Temple's inequality for a Coulomb-plus-linear potential in two dimensions

(a) A particle in two dimensions has H = −∇² + V with V = r/5 − 4/r (ħ²/2m = 1). E₀ is its lowest energy. Enclose E₀ from the mean and variance of H in simple states, with a proved bound on the next level.
(b) E₀ is its lowest energy with angular momentum ℓ = 1. The rest is as in (a).
(c) E₀ is its lowest energy with angular momentum ℓ = 2. The rest is as in (a).

Bounds are rounded outwards (lower ones down, upper ones up), ρ is rounded down, and energy variances are rounded up. Gaps and percentages come from the rounded numbers as printed.

(a) The ground state has no node, so work among radial states. Here ∇²ψ = ψ″ + ψ′/r, with weight r.

Let E₁ be the next level in this sector. The Coulomb potential V₀ = −4/r has levels eₙ = −16/(2n + 1)². Since
  V − V₀ = r/5 ≥ 0
min–max gives E₁ ≥ −16/9.

If E₁ ≥ ρ, then (H − E₀)(H − ρ) ≥ 0, so a state of mean energy η < ρ and variance σ² gives Temple's bounds η − σ²/(ρ − η) ≤ E₀ ≤ η. Take ρ = −16/9.

For ψ = φ = e^(−4r), (H + 16)ψ = (r/5)φ. Averaging over the normalized φ², ⟨rⁿ⁺¹⟩/⟨rⁿ⟩ = (n + 2)/8, so ⟨r⟩ = 1/4 and ⟨r²⟩ = 3/32. Then
  (ψ, (H + 16)ψ) = ⟨r/5⟩ = 1/20
  ‖(H + 16)ψ‖² = ⟨r²/25⟩ = 3/800
so η = −16 + 1/20 = −319/20 and σ² = 3/800 − (1/20)² = 1/800. Thus E₀ ≥ −319/20 − (1/800)/(−16/9 + 319/20) > −15.950089.

So −15.950089 ≤ E₀ ≤ −15.950000, a gap of 0.00056% of the kinetic energy (16.0). Numerically (uncertified) E₀ ≈ −15.9500583. On the same scale the lower bound misses it by 0.00019%, and the upper by 0.00036%. With the numerical E₁ ≈ −1.441 for ρ, this state would give about −15.9500862 (uncertified).

(b) Writing ψ = re^(iθ)f(r) makes f a radial function in 4 dimensions, with ∇²f = f″ + 3f′/r and weight r³.

The Coulomb potential V₀ = −6/r has levels eₙ = −36/(2n + 3)². Since
  r(V − V₀ − 5/4) = r²/5 − 5r/4 + 2 = (1/5)(r − 25/8)² + 3/64 ≥ 0
min–max gives E₁ ≥ −36/25 + 5/4 = −19/100.

Take ρ = −1/5.

For f = φ = e^(−7r/5), (H + 49/25)f = (r/5 + 1/(5r))φ. Averaging over the normalized φ², ⟨rⁿ⁺¹⟩/⟨rⁿ⟩ = 5(n + 4)/14, so ⟨1/r²⟩ = 98/75, ⟨1/r⟩ = 14/15, ⟨r⟩ = 10/7 and ⟨r²⟩ = 125/49. Then
  (f, (H + 49/25)f) = ⟨r/5 + 1/(5r)⟩ = 2/7 + 14/75 = 248/525
  ‖(H + 49/25)f‖² = ⟨r²/25 + 2/25 + 1/(25r²)⟩ = 5/49 + 2/25 + 98/1875 = 21527/91875
so η = −49/25 + 248/525 = −781/525 and σ² = 21527/91875 − (248/525)² < 0.0112. Thus E₀ ≥ −781/525 − 0.0112/(−1/5 + 781/525) > −1.49632.

For f = (1 + r/3)φ with φ = e^(−5r/3), (H + 1)f = (r²/15 − 53r/135 − 1/3)φ. Averaging over the normalized φ², ⟨rⁿ⁺¹⟩/⟨rⁿ⟩ = 3(n + 4)/10, so ⟨r⟩ = 6/5, ⟨r²⟩ = 9/5, ⟨r³⟩ = 81/25 and ⟨r⁴⟩ = 1701/250. Then
  ‖f‖² = ⟨r²/9 + 2r/3 + 1⟩ = 1/5 + 4/5 + 1 = 2
  (f, (H + 1)f) = ⟨r³/45 − 26r²/405 − 68r/135 − 1/3⟩ = 9/125 − 26/225 − 136/225 − 1/3 = −368/375
  ‖(H + 1)f‖² = ⟨r⁴/225 − 106r³/2025 + 1999r²/18225 + 106r/405 + 1/9⟩ = 189/6250 − 106/625 + 1999/10125 + 212/675 + 1/9 = 244649/506250
so η = −1 + (−368/375)/2 = −559/375 and σ² = (244649/506250)/2 − (184/375)² < 0.000875. Thus E₀ ≥ −559/375 − 0.000875/(−1/5 + 559/375) > −1.49135.

So −1.49135 ≤ E₀ ≤ −1.49066, a gap of 0.034% of the kinetic energy (2.04). Numerically (uncertified) E₀ ≈ −1.490869. On the same scale the lower bounds −1.49632 and −1.49135 miss it by 0.27% and 0.024%, and the upper bounds −1.48761 and −1.49066 by 0.16% and 0.010%. With the numerical E₁ ≈ 0.1121 for ρ, the last state would give about −1.491213 (uncertified).

(c) Writing ψ = r²e^(2iθ)f(r) makes f a radial function in 6 dimensions, with ∇²f = f″ + 5f′/r and weight r⁵.

The Coulomb potential V₀ = −15/(2r) has levels eₙ = −225/(4(2n + 5)²). Since
  r(V − V₀ − 5/3) = r²/5 − 5r/3 + 7/2 = (1/5)(r − 25/6)² + 1/36 ≥ 0
min–max gives E₁ ≥ −225/196 + 5/3 = 305/588.

Take ρ = 51/100.

For f = φ = e^(−r), (H + 1)f = (r/5 + 1/r)φ. Averaging over the normalized φ², ⟨rⁿ⁺¹⟩/⟨rⁿ⟩ = (n + 6)/2, so ⟨1/r²⟩ = 1/5, ⟨1/r⟩ = 2/5, ⟨r⟩ = 3 and ⟨r²⟩ = 21/2. Then
  (f, (H + 1)f) = ⟨r/5 + 1/r⟩ = 3/5 + 2/5 = 1
  ‖(H + 1)f‖² = ⟨r²/25 + 2/5 + 1/r²⟩ = 21/50 + 2/5 + 1/5 = 51/50
so η = −1 + 1 = 0 and σ² = 51/50 − 1² = 1/50. Thus E₀ ≥ −(1/50)/(51/100) = −2/51 > −0.040.

So −0.040 ≤ E₀ ≤ 0.000, a gap of 3.6% of the kinetic energy (1.12). Numerically (uncertified) E₀ ≈ −0.0154. On the same scale the lower bound misses it by 2.2%, and the upper by 1.4%. With the numerical E₁ ≈ 0.7996 for ρ, this state would give about −0.0250 (uncertified).